Exactly solvable pieces for the SU(3) Heisenberg model on the triangle-decorated hexagonal close-packed lattice, J = (2/3, 1, 1/3, 2/3)

SU(3) spins, each with three colours, sit on the infinite hexagonal close-packed lattice with an extra site joined to both ends of every bond. Its 3D cell has 14 sites (A1, A2, B1 to B6, C1 to C6), and A1(1,0,0) is A1 shifted by (1,0,0) cells. Each cell's 36 bonds form four symmetry classes:
class 1, J₁ = 2/3: A1–A1(1,0,0), A1–A1(0,1,0), A1–A1(1,1,0), A2–A2(1,0,0), A2–A2(0,1,0), A2–A2(1,1,0) (original bonds, making sheets)
class 2, J₂ = 1: A1–B1, A1–B1(1,1,0), A1–B5, A1–B5(1,0,0), A1–B6, A1–B6(0,−1,0), A2–B2, A2–B2(0,−1,0), A2–B3, A2–B3(−1,0,0), A2–B4, A2–B4(−1,−1,0) (making sheets)
class 3, J₃ = 1/3: A1–A2, A1–A2(−1,0,0), A1–A2(0,1,0), A1–A2(0,0,−1), A1–A2(−1,0,−1), A1–A2(0,1,−1) (original bonds, making a connected net)
class 4, J₄ = 2/3: A1–C1(−1,0,−1), A1–C2, A1–C3(0,1,−1), A1–C4(0,0,−1), A1–C5(−1,0,0), A1–C6, A2–C1, A2–C2(0,−1,0), A2–C3, A2–C4, A2–C5, A2–C6 (making a connected net)
H = Σ J Pᵢⱼ counts each bond once, and Pᵢⱼ swaps two sites' colours. Bound the ground-state energy per site, e.

Decimal bounds are rounded outwards (lower ones down, upper ones up). Gaps and percentages come from the printed numbers.

Let pₖ be the mean of ⟨P⟩ over class k. The classes have 3/7, 6/7, 3/7 and 6/7 bonds per site, so e = (2/7)p₁ + (6/7)p₂ + (1/7)p₃ + (4/7)p₄. An operator inequality on a small piece, averaged over its symmetry copies, constrains p₁, p₂, p₃ and p₄ in any state. Minimizing e under such constraints gives a lower bound. A piece's sites are numbered as listed. The sum C of all swaps within a set equals Σ (column − row) over the boxes of its Young diagram, which has at most three rows, and subsets' diagrams combine by the Littlewood–Richardson rule. Diagrams are given by row lengths, in the order of the C terms.

Single bonds allow −1 ≤ p₁, p₂, p₃, p₄ ≤ 1, so e ≥ −13/7, with the optimum p = (−1, −1, −1, −1).

Stars.
(a) On the twelve-arm star {A1, B1, B5, B6, C2, C6, B5(1,0,0), B6(0,−1,0), C4(0,0,−1), C5(−1,0,0), B1(1,1,0), C1(−1,0,−1), C3(0,1,−1)}, P₁₂+P₁₃+P₁₄+P₁₅+P₁₆+P₁₇+P₁₈+P₁₉+P₁,₁₀+P₁,₁₁+P₁,₁₂+P₁,₁₃ = C(1…13) − C(2…13) has minimum −2, at [6,6,1] [6,6] (C = 22, 24), [7,5,1] [7,5] (C = 24, 26), [8,4,1] [8,4] (C = 28, 30) and others, and next −1. Its six class-2 and six class-4 bonds give 6p₂ + 6p₄ ≥ −2, which the last optimum's −12 violates.
(b) The twelve-arm star {A1, B1, B5, B6, A1(1,0,0), A1(−1,0,0), A1(0,1,0), A1(0,−1,0), B5(1,0,0), B6(0,−1,0), A1(1,1,0), A1(−1,−1,0), B1(1,1,0)} has the levels of (a). Its six class-1 and six class-2 bonds give 6p₁ + 6p₂ ≥ −2, which the last optimum's −12 violates.
(c) On the 18-arm star {A1, A2, B1, B5, B6, C2, C6, A2(−1,0,0), A2(0,1,0), A2(0,0,−1), B5(1,0,0), B6(0,−1,0), C4(0,0,−1), C5(−1,0,0), A2(−1,0,−1), A2(0,1,−1), B1(1,1,0), C1(−1,0,−1), C3(0,1,−1)}, the sum of the 18 swaps = C(1…19) − C(2…19) has minimum −2, at [9,9,1] [9,9] (C = 61, 63), [10,8,1] [10,8] (C = 63, 65), [11,7,1] [11,7] (C = 67, 69) and others, and next −1. Its six class-2, six class-3 and six class-4 bonds give 6p₂ + 6p₃ + 6p₄ ≥ −2, which the last optimum's −18 violates.
By (a), (b) and (c), e = (1/14)(6p₂ + 6p₄) + (1/21)(6p₁ + 6p₂) + (1/42)(6p₂ + 6p₃ + 6p₄) ≥ −1/7 − 2/21 − 1/21 = −2/7, now at p = (0, −1/3, 0, 0).

Simplices.
(d) On the tetrahedron {A1, A2, A2(−1,0,0), A2(0,1,0)}, P₁₂+P₁₃+P₁₄+P₂₃+P₂₄+P₃₄ = C(1…4) has minimum −2, at [2,1,1], and next 0, at [2,2]. Its bonds 2–3, 2–4, 3–4 (class 1) and 1–2, 1–3, 1–4 (class 3) give 3p₁ + 3p₃ ≥ −2, which the last optimum's 0 satisfies.
They gain nothing, as p = (0, −1/3, 0, 0) still satisfies all 5 inequalities kept for these pieces. The others aren't listed here.

Complete multipartite pieces.
(e) On the square {A1, A2, C6, A1(1,0,0)} (opposite corners first), P₁₃+P₁₄+P₂₃+P₂₄ = C(1…4) − C(3,4) − C(1,2) has minimum −2, at [2,1,1] [2] [1,1] (C = −2, 1, −1) and [2,2] [2] [2] (C = 0, 1, 1), up to swapping like groups of sites, and next 0, for example at [2,1,1] [1,1] [1,1] (C = −2, −1, −1). Its bonds 1–4 (class 1), 2–4 (class 3) and 1–3, 2–3 (class 4) give p₁ + p₃ + 2p₄ ≥ −2, which the last optimum's 0 satisfies.
They gain nothing, as p = (0, −1/3, 0, 0) still satisfies all 24 inequalities kept for these pieces. The others aren't listed here.

Pieces with weighted inner bonds gain nothing, as p = (0, −1/3, 0, 0) still satisfies all 99 inequalities kept for these pieces, which aren't listed here.

Trial states give upper bounds.
A group of n sites, antisymmetrized in n colours, has P = −1 inside. Between groups of n and m sites with s colours in common, ⟨P⟩ = s/(nm).
Colour {A1, B1, B6} with 1,2,3, {A2, B4, B2(0,−1,0)} with 1,2,3, {B3} with 1, {B5} with 1, {C1} with 1, {C2} with 1, {C3} with 1, {C4} with 1, {C5} with 1 and {C6} with 1, and repeat in every cell. Then p₁ = 1/3, p₂ = (4 × (−1) + 8 × 1/3)/12 = −1/9, p₃ = 1/3 and p₄ = 1/3, so e ≤ 5/21 < 0.2381.
Random colours have e = 13/21, and the trial state gains 8/21 on that.

Each row keeps the pieces above it, except in the last column. Gaps run from the exact fractions above to the 5/21 of the trial state, relative to that gain.
pieces added | inequalities kept for these pieces (the strongest for each left side) | e ≥ | gap | e ≥ from these and single bonds
single bonds | 8 | −1.8572 | 550% | −1.8572
stars | 15 | −0.2858 | 138% | −0.2858
simplices | 5 | −0.2858 | 138% | −1.6667
complete multipartite pieces | 24 | −0.2858 | 138% | −1.4286
pieces with weighted inner bonds | 99 | −0.2858 | 138% | −1.1796
The last column also rests on:
  2p₁ + 2p₂ ≥ −2, from equal weights on the square {A1, A1(1,0,0), A1(0,−1,0), B5(1,0,0)} (opposite corners first)
  −p₁ + 4p₂ ≥ −3, from weights 2 (1–2, 1–3) and −1 (2–3) on the triangle {B1, A1, A1(−1,−1,0)}
  −p₃ + 4p₄ ≥ −3, from weights 2 (1–2, 1–3) and −1 (2–3) on the triangle {C1, A2, A1(1,0,1)}
  9p₁ + 4p₂ ≥ −5, from weights 2 (1–3, 1–4, 1–5, 2–3, 2–4, 2–5) and 1 (1–2) on the 5-site piece {A1, A1(1,0,0), A1(0,−1,0), B5(1,0,0), A1(1,1,0)}
  33p₁ + 12p₂ + 28p₃ ≥ −17, from weights 9 (1–2), 6 (1–3, 1–4, 1–5, 1–6, 1–7, 2–3, 2–4, 2–5, 2–6, 2–7) and 2 (5–6, 5–7) on the 7-site piece {A1, A1(1,0,0), B5(1,0,0), A1(1,1,0), A1(0,−1,0), A2, A2(0,0,−1)}
  for simplices, e = (1/7)p₁ + (6/7)p₂ + (4/7)p₄ + (1/21)(3p₁ + 3p₃) ≥ −1/7 − 6/7 − 4/7 − 2/21 = −5/3
  for complete multipartite pieces, e = (5/7)p₂ + (2/7)p₄ + (1/7)(p₁ + p₃ + 2p₄) + (1/14)(2p₁ + 2p₂) ≥ −5/7 − 2/7 − 2/7 − 1/7 = −10/7
  for pieces with weighted inner bonds, e = (167/980)(−p₁ + 4p₂) + (1/7)(−p₃ + 4p₄) + (13/980)(9p₁ + 4p₂) + (1/98)(33p₁ + 12p₂ + 28p₃) ≥ −501/980 − 3/7 − 13/196 − 17/98 = −289/245
Of the inequalities kept in all rows together, 133 aren't printed above, as no bound in the table needs them.

So −0.2858 ≤ e ≤ 0.2381. The trial state leaves slack 10/3 in (a), 10/3 in (b) and 16/3 in (c). Multiplied by 1/14, 1/21 and 1/42, that is 45.5%, 30.3% and 24.2% of the gap of 11/21.

With unweighted pieces alone, the bound depends on the number of colours as follows:
colours | inequalities that decide | e ≥
2 | 6p₂ + 6p₄ ≥ −1 (twelve-arm star); p₃ + 2p₄ ≥ 0 (triangle); p₁ + 2p₂ ≥ 0 (triangle) | −1/21
3 | 6p₂ + 6p₄ ≥ −2 (twelve-arm star); 6p₁ + 6p₂ ≥ −2 (twelve-arm star); 6p₂ + 6p₃ + 6p₄ ≥ −2 (18-arm star) | −2/7
4 | 6p₂ + 6p₄ ≥ −3 (twelve-arm star); 6p₁ + 6p₂ ≥ −3 (twelve-arm star); 6p₂ + 6p₃ + 6p₄ ≥ −3 (18-arm star) | −3/7
5 | 6p₂ + 6p₄ ≥ −4 (twelve-arm star); 6p₁ + 6p₂ ≥ −4 (twelve-arm star); 6p₂ + 6p₃ + 6p₄ ≥ −4 (18-arm star) | −4/7
6 | 6p₂ + 6p₄ ≥ −5 (twelve-arm star); 6p₁ + 6p₂ ≥ −5 (twelve-arm star); 6p₂ + 6p₃ + 6p₄ ≥ −5 (18-arm star) | −5/7
8 | p₂ ≥ −1 (bond); 6p₂ + 6p₄ ≥ −7 (twelve-arm star); 6p₂ + 6p₃ + 6p₄ ≥ −7 (18-arm star); 6p₁ + 6p₂ + 6p₄ ≥ −7 (18-arm star) | −20/21